Staging in an intercalation compound, with V₁, V₂, V₃, V₄, W and μ

Each gallery of an infinite layered host is empty or full, n = 0 or 1. The energy is the sum over i of w = V₁nᵢ₋₁nᵢ + V₂nᵢ₋₂nᵢ + V₃nᵢ₋₃nᵢ + V₄nᵢ₋₄nᵢ + Wnᵢ₋₂nᵢ₋₁nᵢ − μnᵢ. Bound the least energy per gallery, E₀, over all sequences, for (V₁, V₂, V₃, V₄, W, μ) = (2, 7, −1, 8, −3, 17), (3, 3, 2, 2, 1, 8), (2, 3, 1, −2, 1, 8) and (−6, 3, −2, 6, 3, 4).

A sequence is a walk v → v′ on 16 states, the last four symbols, and w(x) is the cost of appending x. For any function u, u(v′) − u(v) telescopes, so E₀ ≥ min [w + u(v′) − u(v)] over all steps. Any cycle's mean cost is an upper bound, and the best u reaches the minimum mean cycle.

For (2, 7, −1, 8, −3, 17), no step is cheaper than appending 1 to 0100, so E₀ ≥ −1 − 17 = −18. Let fₖ(v) = min [w + fₖ₋₁(v′)], with f₀ = 0, be the least cost of k steps from v.

v | w(0) | w(1) | f₁ | f₂ | f₃ | f₄ | f₅ | f₆ | f₇ | f₈ | f₉ | f₁₀
0000 | 0 | −17 | −17 | −32 | −43 | −55 | −59 | −63 | −67 | −72 | −83 | −95
0001 | 0 | −15 | −15 | −26 | −38 | −42 | −46 | −50 | −55 | −66 | −78 | −85
0010 | 0 | −10 | −10 | −26 | −29 | −41 | −48 | −52 | −60 | −66 | −73 | −85
0011 | 0 | −11 | −11 | −23 | −27 | −31 | −35 | −40 | −51 | −63 | −70 | −78
0100 | 0 | −18 | −18 | −25 | −36 | −48 | −52 | −59 | −66 | −70 | −78 | −88
0101 | 0 | −16 | −16 | −19 | −31 | −35 | −39 | −50 | −56 | −63 | −75 | −79
0110 | 0 | −11 | −11 | −19 | −22 | −34 | −40 | −47 | −59 | −63 | −70 | −78
0111 | 0 | −12 | −12 | −16 | −20 | −24 | −29 | −40 | −52 | −59 | −67 | −71
1000 | 0 | −9 | −9 | −24 | −35 | −47 | −55 | −59 | −63 | −67 | −75 | −87
1001 | 0 | −7 | −7 | −18 | −30 | −34 | −41 | −48 | −52 | −60 | −70 | −77
1010 | 0 | −2 | −2 | −18 | −25 | −36 | −48 | −52 | −59 | −66 | −70 | −78
1011 | 0 | −3 | −3 | −15 | −19 | −23 | −34 | −40 | −47 | −59 | −63 | −70
1100 | 0 | −10 | −10 | −17 | −28 | −40 | −47 | −55 | −59 | −63 | −70 | −80
1101 | 0 | −8 | −8 | −11 | −23 | −27 | −36 | −48 | −52 | −59 | −67 | −71
1110 | 0 | −3 | −3 | −11 | −17 | −28 | −40 | −47 | −55 | −59 | −63 | −70
1111 | 0 | −4 | −4 | −8 | −12 | −17 | −28 | −40 | −47 | −55 | −59 | −63

Cutting the walk into free pieces of k steps gives E₀ ≥ min fₖ/k = −18, −16, −43/3, −55/4, −59/5, −21/2, −67/7, −9, −83/9, −19/2. Karp's algorithm finds the cycle (00001111), which gives E₀ ≤ −55/8, leaving gaps of 162%, 133%, 108%, 100%, 72%, 53%, 39%, 31%, 34%, 38%. Gaps are relative to the full range of the energy per gallery, from the minimum to the maximum mean cycle, 55/8. Take u = min [fₖ + (55/8)k] over k = 0 to 10. Then no excess Δ = w + u(v′) − u(v) + 55/8 is negative:

v | u | Δ(0) | Δ(1)
0000 | −55/2 | 55/8 | 0
0001 | −139/8 | 8 | 0
0010 | −65/4 | 21/8 | 0
0011 | −37/4 | 21/4 | 0
0100 | −41/2 | 27/4 | 0
0101 | −105/8 | 51/8 | 0
0110 | −87/8 | 4 | 0
0111 | −41/8 | 41/8 | 0
1000 | −165/8 | 0 | 9/8
1001 | −75/8 | 0 | 0
1010 | −109/8 | 0 | 43/8
1011 | −4 | 0 | 11/4
1100 | −55/4 | 0 | 5/4
1101 | −27/4 | 0 | 13/8
1110 | −55/8 | 0 | 4
1111 | 0 | 0 | 23/8

Δ vanishes along 1111 → 1110 → 1100 → 1000 → 0000 → 0001 → 0011 → 0111 → 1111, which repeats (00001111), with spacings 5, 1, 1 and 1, so E₀ = (3V₁ + 2V₂ + V₃ + 2W − 4μ)/8 = −55/8. The only other such cycle, (00101101), shares no state with it, so there is no residual entropy. Now vary μ alone. As E₀ is concave, certificates at the crossings and limits (not shown) prove the whole table.

a ground state | E₀ | range
(0) | 0 | μ ≤ −1
(001) | (−1 − μ)/3 | −1 ≤ μ ≤ 47/4
(00001111) | (13 − 4μ)/8 | 47/4 ≤ μ ≤ 73/4
(001111) | (14 − 2μ)/3 | 73/4 ≤ μ ≤ 25
(1) | 13 − μ | μ ≥ 25

For (3, 3, 2, 2, 1, 8), no step is cheaper than appending 1 to 0000, so E₀ ≥ −8.

v | w(0) | w(1) | f₁ | f₂ | f₃ | f₄ | f₅ | f₆
0000 | 0 | −8 | −8 | −13 | −14 | −16 | −17 | −20
0001 | 0 | −5 | −5 | −6 | −8 | −9 | −12 | −16
0010 | 0 | −5 | −5 | −8 | −9 | −11 | −14 | −16
0011 | 0 | −1 | −1 | −3 | −4 | −7 | −11 | −13
0100 | 0 | −6 | −6 | −9 | −11 | −14 | −15 | −17
0101 | 0 | −3 | −3 | −3 | −6 | −9 | −11 | −14
0110 | 0 | −3 | −3 | −4 | −7 | −11 | −13 | −14
0111 | 0 | 1 | 0 | −1 | −4 | −7 | −11 | −13
1000 | 0 | −6 | −6 | −11 | −13 | −14 | −16 | −18
1001 | 0 | −3 | −3 | −5 | −8 | −9 | −11 | −14
1010 | 0 | −3 | −3 | −6 | −9 | −11 | −14 | −15
1011 | 0 | 1 | 0 | −3 | −4 | −7 | −11 | −13
1100 | 0 | −4 | −4 | −7 | −11 | −13 | −14 | −16
1101 | 0 | −1 | −1 | −3 | −6 | −9 | −11 | −14
1110 | 0 | −1 | −1 | −4 | −7 | −11 | −13 | −14
1111 | 0 | 3 | 0 | −1 | −4 | −7 | −11 | −13

So E₀ ≥ min fₖ/k = −8, −13/2, −14/3, −4, −17/5, −10/3. Karp's algorithm finds the cycle (00011), which gives E₀ ≤ −11/5, leaving gaps of 112%, 83%, 47%, 35%, 23%, 22%. Gaps are relative to the full range, 26/5. Take u = min [fₖ + (11/5)k] over k = 0 to 6. Then no excess Δ = w + u(v′) − u(v) + 11/5 is negative:

v | u | Δ(0) | Δ(1)
0000 | −43/5 | 11/5 | 0
0001 | −14/5 | 7/5 | 0
0010 | −18/5 | 3/5 | 0
0011 | 0 | 0 | 6/5
0100 | −26/5 | 4/5 | 0
0101 | −4/5 | 0 | 0
0110 | −11/5 | 0 | 3/5
0111 | 0 | 0 | 16/5
1000 | −33/5 | 1/5 | 0
1001 | −7/5 | 0 | 3/5
1010 | −3 | 0 | 7/5
1011 | 0 | 0 | 16/5
1100 | −22/5 | 0 | 6/5
1101 | −4/5 | 0 | 2
1110 | −11/5 | 0 | 13/5
1111 | 0 | 0 | 26/5

Δ vanishes along 0011 → 0110 → 1100 → 1000 → 0001 → 0011, which repeats (00011), with spacings 4 and 1, so E₀ = (V₁ + V₄ − 2μ)/5 = −11/5. The only other such cycle, (00101), shares no state with it, so there is no residual entropy. Now vary μ alone.

a ground state | E₀ | range
(0) | 0 | μ ≤ 0
(00001) | −μ/5 | 0 ≤ μ ≤ 15/4
(000011) | (3 − 2μ)/6 | 15/4 ≤ μ ≤ 15/2
(00011) | (5 − 2μ)/5 | 15/2 ≤ μ ≤ 35/4
(00101101) | (15 − 4μ)/8 | 35/4 ≤ μ ≤ 45/4
(01011) | (15 − 3μ)/5 | 45/4 ≤ μ ≤ 15
(011) | (12 − 2μ)/3 | 15 ≤ μ ≤ 18
(01111) | (32 − 4μ)/5 | 18 ≤ μ ≤ 23
(1) | 11 − μ | μ ≥ 23

For (2, 3, 1, −2, 1, 8), no step is cheaper than appending 1 to 1000, so E₀ ≥ −2 − 8 = −10.

v | w(0) | w(1) | f₁ | f₂ | f₃ | f₄
0000 | 0 | −8 | −8 | −14 | −16 | −18
0001 | 0 | −6 | −6 | −8 | −10 | −17
0010 | 0 | −5 | −5 | −10 | −15 | −17
0011 | 0 | −2 | −2 | −4 | −11 | −17
0100 | 0 | −7 | −7 | −15 | −17 | −19
0101 | 0 | −5 | −5 | −9 | −12 | −16
0110 | 0 | −4 | −4 | −11 | −17 | −19
0111 | 0 | −1 | −1 | −6 | −13 | −17
1000 | 0 | −10 | −10 | −16 | −18 | −20
1001 | 0 | −8 | −8 | −10 | −12 | −19
1010 | 0 | −7 | −7 | −12 | −16 | −19
1011 | 0 | −4 | −4 | −5 | −11 | −17
1100 | 0 | −9 | −9 | −17 | −19 | −21
1101 | 0 | −7 | −7 | −11 | −12 | −18
1110 | 0 | −6 | −6 | −13 | −17 | −19
1111 | 0 | −3 | −3 | −6 | −13 | −17

So E₀ ≥ min fₖ/k = −10, −17/2, −19/3, −21/4. Karp's algorithm finds the cycle (0011), which gives E₀ ≤ −17/4, leaving gaps of 135%, 100%, 49%, 24%. Gaps are relative to the full range, 17/4. Take u = min [fₖ + (17/4)k] over k = 0 to 4. Then no excess Δ = w + u(v′) − u(v) + 17/4 is negative:

v | u | Δ(0) | Δ(1)
0000 | −11/2 | 17/4 | 0
0001 | −7/4 | 15/4 | 0
0010 | −9/4 | 0 | 3/4
0011 | 0 | 0 | 2
0100 | −13/2 | 13/4 | 0
0101 | −3/4 | 3/2 | 0
0110 | −17/4 | 0 | 7/4
0111 | −1/4 | 0 | 13/4
1000 | −15/2 | 25/4 | 0
1001 | −15/4 | 23/4 | 0
1010 | −7/2 | 5/4 | 0
1011 | 0 | 0 | 0
1100 | −17/2 | 21/4 | 0
1101 | −11/4 | 7/2 | 0
1110 | −9/2 | 1/4 | 0
1111 | −1/4 | 0 | 5/4

Δ vanishes along 0011 → 0110 → 1100 → 1001 → 0011, which repeats (0011), with spacings 3 and 1, so E₀ = (V₁ + V₃ + 2V₄ − 2μ)/4 = −17/4. The only other such cycle, (0111), shares no state with it, so there is no residual entropy. Now vary μ alone.

a ground state | E₀ | range
(0) | 0 | μ ≤ −2
(0001) | (−2 − μ)/4 | −2 ≤ μ ≤ 1
(0011) | (−1 − 2μ)/4 | 1 ≤ μ ≤ 8
(0111) | (7 − 3μ)/4 | 8 ≤ μ ≤ 13
(1) | 5 − μ | μ ≥ 13

For (−6, 3, −2, 6, 3, 4), no step is cheaper than appending 1 to 0101, so E₀ ≥ −6 − 2 − 4 = −12.

v | w(0) | w(1) | f₁ | f₂ | f₃ | f₄ | f₅ | f₆ | f₇
0000 | 0 | −4 | −4 | −14 | −18 | −24 | −24 | −24 | −27
0001 | 0 | −10 | −10 | −14 | −20 | −20 | −20 | −23 | −28
0010 | 0 | −1 | −1 | −13 | −13 | −17 | −22 | −22 | −26
0011 | 0 | −4 | −4 | −10 | −10 | −10 | −13 | −18 | −18
0100 | 0 | −6 | −6 | −10 | −14 | −20 | −20 | −24 | −28
0101 | 0 | −12 | −12 | −12 | −16 | −21 | −21 | −25 | −30
0110 | 0 | −3 | −3 | −9 | −9 | −13 | −18 | −18 | −24
0111 | 0 | −6 | −6 | −6 | −6 | −9 | −10 | −14 | −20
1000 | 0 | 2 | 0 | −8 | −14 | −18 | −24 | −24 | −24
1001 | 0 | −4 | −4 | −8 | −14 | −14 | −17 | −22 | −22
1010 | 0 | 5 | 0 | −7 | −10 | −14 | −20 | −20 | −24
1011 | 0 | 2 | 0 | −4 | −9 | −9 | −13 | −18 | −18
1100 | 0 | 0 | 0 | −4 | −8 | −14 | −18 | −24 | −24
1101 | 0 | −6 | −6 | −6 | −10 | −15 | −15 | −20 | −24
1110 | 0 | 3 | 0 | −3 | −4 | −8 | −14 | −18 | −24
1111 | 0 | 0 | 0 | 0 | −3 | −4 | −8 | −14 | −18

So E₀ ≥ min fₖ/k = −12, −7, −20/3, −6, −24/5, −25/6, −30/7. Karp's algorithm finds the cycle (011), which gives E₀ ≤ −3, leaving gaps of 164%, 73%, 67%, 55%, 33%, 21%, 23%. Gaps are relative to the full range, 11/2. Take u = min [fₖ + 3k] over k = 0 to 7. Then no excess Δ = w + u(v′) − u(v) + 3 is negative:

v | u | Δ(0) | Δ(1)
0000 | −12 | 3 | 0
0001 | −11 | 7 | 0
0010 | −7 | 2 | 0
0011 | −4 | 4 | 0
0100 | −8 | 2 | 0
0101 | −9 | 7 | 0
0110 | −3 | 0 | 0
0111 | −3 | 3 | 0
1000 | −9 | 0 | 3
1001 | −5 | 1 | 0
1010 | −5 | 0 | 4
1011 | 0 | 0 | 2
1100 | −6 | 0 | 4
1101 | −3 | 1 | 0
1110 | −3 | 0 | 6
1111 | 0 | 0 | 3

Δ vanishes along 1011 → 0110 → 1101 → 1011, which repeats (011), with spacings 2 and 1, so E₀ = (V₁ + V₂ + 2V₃ + V₄ − 2μ)/3 = −3. The only other such cycle, (00001111), shares no state with it, so there is no residual entropy. Now vary μ alone.

a ground state | E₀ | range
(0) | 0 | μ ≤ −3
(000011) | (−3 − μ)/3 | −3 ≤ μ ≤ 0
(00001111) | (−2 − μ)/2 | 0 ≤ μ ≤ 4
(011) | (−1 − 2μ)/3 | 4 ≤ μ ≤ 13
(1) | 4 − μ | μ ≥ 13